Diamagnetism and the Landau bound combined

(a) A particle in the plane has H = Π² + V, where Π = p − A and ħ = 2m = 1. The field curl A is B = 8r² − 1/2, and V = r² + 2r. Enclose its lowest energy E₀ over all angular momenta.
(b) As in (a), with V = 2r² + 2r.
(c) As in (a), with V = 3r² + 2r.

Bounds are rounded outwards (lower ones down, upper ones up). Gaps and percentages come from the rounded numbers as printed.

(a) As [Π₁, Π₂] = iB, Π² − B is a square. By the diamagnetic inequality also Π² ≥ div W − W² for any radial field W, with div W = W′ + W/r. Mixing them in shares θ and 1 − θ gives H ≥ U = V + θB + (1 − θ)(div W − W²).

θ = 1 has U = 9r² + 2r − 1/2, and so E₀ ≥ −1/2 = −0.5.

θ = 0 with W = r + 1/2 has
  U = r² + 2r + (−r² − r + 7/4 + 1/(2r)) = r + 7/4 + 1/(2r)
  r(U − 25/8) = r² − 11r/8 + 1/2 = (r − 11/16)² + 7/256 ≥ 0
so E₀ ≥ 25/8 > 3.12.

θ = 1/3 with W = 7r/3 + 1/3 has
  U = r² + 2r + (1/3)(8r² − 1/2) + (2/3)(−49r²/9 − 14r/9 + 41/9 + 1/(3r)) = r²/27 + 26r/27 + 155/54 + 2/(9r)
  r(U − 15/4) = r³/27 + 26r²/27 − 95r/108 + 2/9 = (r − 1/2)²(r/27 + 8/9) + r²/9 ≥ 0
so E₀ ≥ 15/4 = 3.75.

Upper bound. Take A azimuthal, of size 2r³ − r/4. Radial states see the potential 4r⁶ − r⁴ + 17r²/16 + 2r. The state ψ = e^(−a²r²/2) has ⟨rⁿ⁺²⟩/⟨rⁿ⟩ = (n + 2)/(2a²) and ⟨r⟩ = √π/(2a), and kinetic energy a². So ⟨H⟩ = a² + 24/a⁶ − 2/a⁴ + 17/(16a²) + √π/a, which has a minimum near a = 1.74, and a = 5/3 gives E₀ ≤ 25/9 + 17496/15625 − 162/625 + 153/400 + 3√π/5 < 5.09.

So 3.75 ≤ E₀ ≤ 5.09, a gap of 38% of ⟨Π²⟩ (3.50). Numerically (uncertified) E₀ ≈ 4.926. On the same scale the lower bounds −0.50, 3.12 and 3.75 miss it by 155%, 52% and 34%, and the upper by 4.7%.

(b) θ = 1 has U = 10r² + 2r − 1/2, and so E₀ ≥ −1/2 = −0.5.

θ = 0 with W = 4r/3 + 1/3 has
  U = 2r² + 2r + (−16r²/9 − 8r/9 + 23/9 + 1/(3r)) = 2r²/9 + 10r/9 + 23/9 + 1/(3r)
  r(U − 23/6) = 2r³/9 + 10r²/9 − 23r/18 + 1/3 = (r − 1/2)²(2r/9 + 4/3) ≥ 0
so E₀ ≥ 23/6 > 3.83.

θ = 1/4 with W = 9r/4 + 1/4 has
  U = 2r² + 2r + (1/4)(8r² − 1/2) + (3/4)(−81r²/16 − 9r/8 + 71/16 + 1/(4r)) = 13r²/64 + 37r/32 + 205/64 + 3/(16r)
  r(U − 33/8) = 13r³/64 + 37r²/32 − 59r/64 + 3/16 = (3481/3072)(r − 24/59)² + 13r³/64 + 71r²/3072 ≥ 0
so E₀ ≥ 33/8 > 4.12.

Upper bound. Take A azimuthal, of size 2r³ − r/4. Radial states see the potential 4r⁶ − r⁴ + 33r²/16 + 2r. The state ψ = e^(−a²r²/2) has ⟨rⁿ⁺²⟩/⟨rⁿ⟩ = (n + 2)/(2a²) and ⟨r⟩ = √π/(2a), and kinetic energy a². So ⟨H⟩ = a² + 24/a⁶ − 2/a⁴ + 33/(16a²) + √π/a, which has a minimum near a = 1.77, and a = 7/4 gives E₀ ≤ 49/16 + 98304/117649 − 512/2401 + 33/49 + 4√π/7 < 5.38.

So 4.12 ≤ E₀ ≤ 5.38, a gap of 35% of ⟨Π²⟩ (3.55). Numerically (uncertified) E₀ ≈ 5.273. On the same scale the lower bounds −0.50, 3.83 and 4.12 miss it by 163%, 41% and 32%, and the upper by 3.0%.

(c) θ = 1 has U = 11r² + 2r − 1/2, and so E₀ ≥ −1/2 = −0.5.

θ = 0 with W = 5r/3 + 1/3 has
  U = 3r² + 2r + (−25r²/9 − 10r/9 + 29/9 + 1/(3r)) = 2r²/9 + 8r/9 + 29/9 + 1/(3r)
  r(U − 35/8) = 2r³/9 + 8r²/9 − 83r/72 + 1/3 = (r − 1/2)²(2r/9 + 37/48) + (49/144)(r − 9/14)² ≥ 0
so E₀ ≥ 35/8 > 4.37.

θ = 1/4 with W = 5r/2 + 1/4 has
  U = 3r² + 2r + (1/4)(8r² − 1/2) + (3/4)(−25r²/4 − 5r/4 + 79/16 + 1/(4r)) = 5r²/16 + 17r/16 + 229/64 + 3/(16r)
  r(U − 9/2) = 5r³/16 + 17r²/16 − 59r/64 + 3/16 = (5/16)r(r − 2/5)² + (21/16)(r − 3/8)² + r/80 + 3/1024 ≥ 0
so E₀ ≥ 9/2 = 4.5.

Upper bound. Take A azimuthal, of size 2r³ − r/4. Radial states see the potential 4r⁶ − r⁴ + 49r²/16 + 2r. The state ψ = e^(−a²r²/2) has ⟨rⁿ⁺²⟩/⟨rⁿ⟩ = (n + 2)/(2a²) and ⟨r⟩ = √π/(2a), and kinetic energy a². So ⟨H⟩ = a² + 24/a⁶ − 2/a⁴ + 49/(16a²) + √π/a, which has a minimum near a = 1.79, and a = 7/4 gives E₀ ≤ 49/16 + 98304/117649 − 512/2401 + 1 + 4√π/7 < 5.70.

So 4.50 ≤ E₀ ≤ 5.70, a gap of 33% of ⟨Π²⟩ (3.60). Numerically (uncertified) E₀ ≈ 5.606. On the same scale the lower bounds −0.50, 4.37 and 4.50 miss it by 170%, 34% and 31%, and the upper by 2.6%.